Building a superpotential for a spiked oscillator in two dimensions, one function at a time

In the continuum in two dimensions, H = −∇² + V(r) (ħ = 1, mass ½), with V(r) = r² + 1/r^(5/2). Bound the lowest level E with m = 0 and with |m| = 1 by factorizing H. Errors are relative to the kinetic energy.

Bounds are rounded outwards (lower ones down, upper ones up). Errors come from the printed numbers, unless stated otherwise.

For m = 0 and any φ(r), let A = d/dr − 1/(2r) + φ. On reduced radial functions H = A†A + L, where L = V + φ′ + φ/r − φ², so E ≥ inf L (Barta), as A†A ≥ 0. If the solution of Au = 0 has a finite norm and energy, it gives the upper bound ⟨L⟩. Maximizing inf L is a convex problem. Of 34 candidate terms, each step adds the one that does best and can be rounded and proved in interval arithmetic, with near ties going to the shorter formula. A few of the others, picked by rank, are compared with it, using unrounded and uncertified optima. The tables give each step's bounds, L at a few radii, and the time to round and prove the lower bound. Errors are measured from the middle of the node count's interval.

1. Alone, r leaves an error of 127%. Using r/√(25 + r²) instead would make it about the same, and using r/(25 + r²) instead would make it about the same. With φ = 0.7r, L = 1/r^(5/2) + 1.4 + 0.51r² ≥ 2.76, tightest at r ≈ 1.2.
2. Adding 1/r removes 90% of the error. That gain would be 98% as large with 1/r^(5/4), 64% with 1/√r and 15% with √r. With φ = r − 1.1/r, L = 1/r^(5/2) − 1.21/r² + 4.2 ≥ 3.98, tightest at r ≈ 1.1. Here u = r^(1.6) exp(−0.5r²).
3. Adding 1/r^(5/4) removes 93% of the error. That gain would be 98% as large with 1/(0.5 + r), 80% with a constant and 63% with r e^(−0.25r²). With φ = 0.983r − 0.42/r − 0.7596/r^(5/4), L = 0.42300784/r^(5/2) − 0.448164/r^(9/4) − 0.1764/r² + 1.4933736/r^(1/4) + 2.79172 + 0.033711r² ≥ 4.1118, tightest at r ≈ 0.65 and 1.6.
4. Adding r e^(−r) removes 92% of the error. That gain would be 97% as large with e^(−2r). With φ = 0.9832r − 0.16/r − 0.975/r^(5/4) − 0.1342r e^(−r), L = 0.049375/r^(5/2) − 0.06825/r^(9/4) − 0.0256/r² + 1.91724/r^(1/4) + 2.281024 + 0.03331776r² − 0.26169e^(−r)/r^(1/4) − 0.311344e^(−r) + 0.1342r e^(−r) + 0.26389088r²e^(−r) − 0.01800964r²e^(−2r) ≥ 4.12029, tightest at r ≈ 0.96 and 1.9.

A validated node count gives 4.12100910 < E < 4.12100911, with a kinetic energy near 1.07.
step | lower | error | upper | error | L(0.4) | L(0.9) | L(1.4) | L(1.9) | L(3) | time
1 | 2.76 | 127% | ∞ | – | 11.36 | 3.11 | 2.83 | 3.44 | 6.05 | 5 ms
2 | 3.98 | 13% | 4.164 | 4.0% | 6.52 | 4.01 | 4.01 | 4.07 | 4.13 | 10 ms
3 | 4.1118 | 0.86% | 4.12122 | 0.020% | 4.231 | 4.1169 | 4.1129 | 4.1158 | 4.1995 | 40 ms
4 | 4.12029 | 0.067% | 4.12100995 | 0.000079% | 4.12243 | 4.12034 | 4.12073 | 4.12030 | 4.1447 | 60 ms

Refitting without one term multiplies the final unrounded error by 1700 (r), 74 (1/r), 54 (1/r^(5/4)) and 13 (r e^(−r)). At step 3 the dual optimum (uncertified), the lowest-energy distribution that these terms can't rule out, puts probabilities 0.206 and 0.794 at r ≈ 0.634 and 1.62. Its ⟨r⟩ ≈ 1.42 and ⟨V⟩ ≈ 3.05 compare with the true 1.39 and 3.05.

For |m| = 1, L = V + φ′ + 3φ/r − φ².

1. Alone, r leaves an error of 27%. Using r/√(25 + r²) instead would make it 1.2 times as large, and using r/(25 + r²) instead would make it 1.3 times as large. With φ = 0.9r, L = 1/r^(5/2) + 3.6 + 0.19r² ≥ 4.39, tightest at r ≈ 1.5. Here u = r^(3/2) exp(−0.45r²).
2. Adding 1/r^(5/4) removes 98% of the error. That gain would be 85% as large with 1/r. With φ = 0.993r − 0.522/r^(5/4), L = 0.727516/r^(5/2) − 0.9135/r^(9/4) + 1.036692/r^(1/4) + 3.972 + 0.013951r² ≥ 4.836, tightest at r ≈ 0.93 and 1.9. Here u = r^(3/2) exp(−2.088/r^(1/4) − 0.4965r²).
3. Adding r e^(−2r) removes 51% of the error. That gain would be 95% as large with r e^(−r²). With φ = 0.9955r − 0.55/r^(5/4) + 0.148r e^(−2r), L = 0.6975/r^(5/2) − 0.9625/r^(9/4) + 1.09505/r^(1/4) + 3.982 + 0.00897975r² + 0.1628e^(−2r)/r^(1/4) + 0.592e^(−2r) − 0.296r e^(−2r) − 0.294668r²e^(−2r) − 0.021904r²e^(−4r) ≥ 4.8395, tightest at r ≈ 0.66 and 1.7.

A validated node count gives 4.8429293 < E < 4.8429294, with a kinetic energy near 1.69.
step | lower | error | upper | error | L(0.5) | L(1) | L(1.5) | L(2) | L(3) | time
1 | 4.39 | 27% | 5.10 | 15% | 9.30 | 4.79 | 4.39 | 4.54 | 5.37 | 5 ms
2 | 4.836 | 0.41% | 4.84318 | 0.015% | 4.978 | 4.8367 | 4.8373 | 4.8361 | 4.8548 | 20 ms
3 | 4.8395 | 0.20% | 4.842998 | 0.0041% | 4.8604 | 4.8428 | 4.8398 | 4.8406 | 4.8514 | 40 ms

At step 3 the dual optimum (uncertified), the lowest-energy distribution that these terms can't rule out, puts probabilities 0.15 and 0.85 at r ≈ 0.662 and 1.69. Its ⟨r⟩ ≈ 1.54 and ⟨V⟩ ≈ 3.14 compare with the true 1.51 and 3.15.

These factorizations alone put the excitation energy between 0.7184 and 0.7228.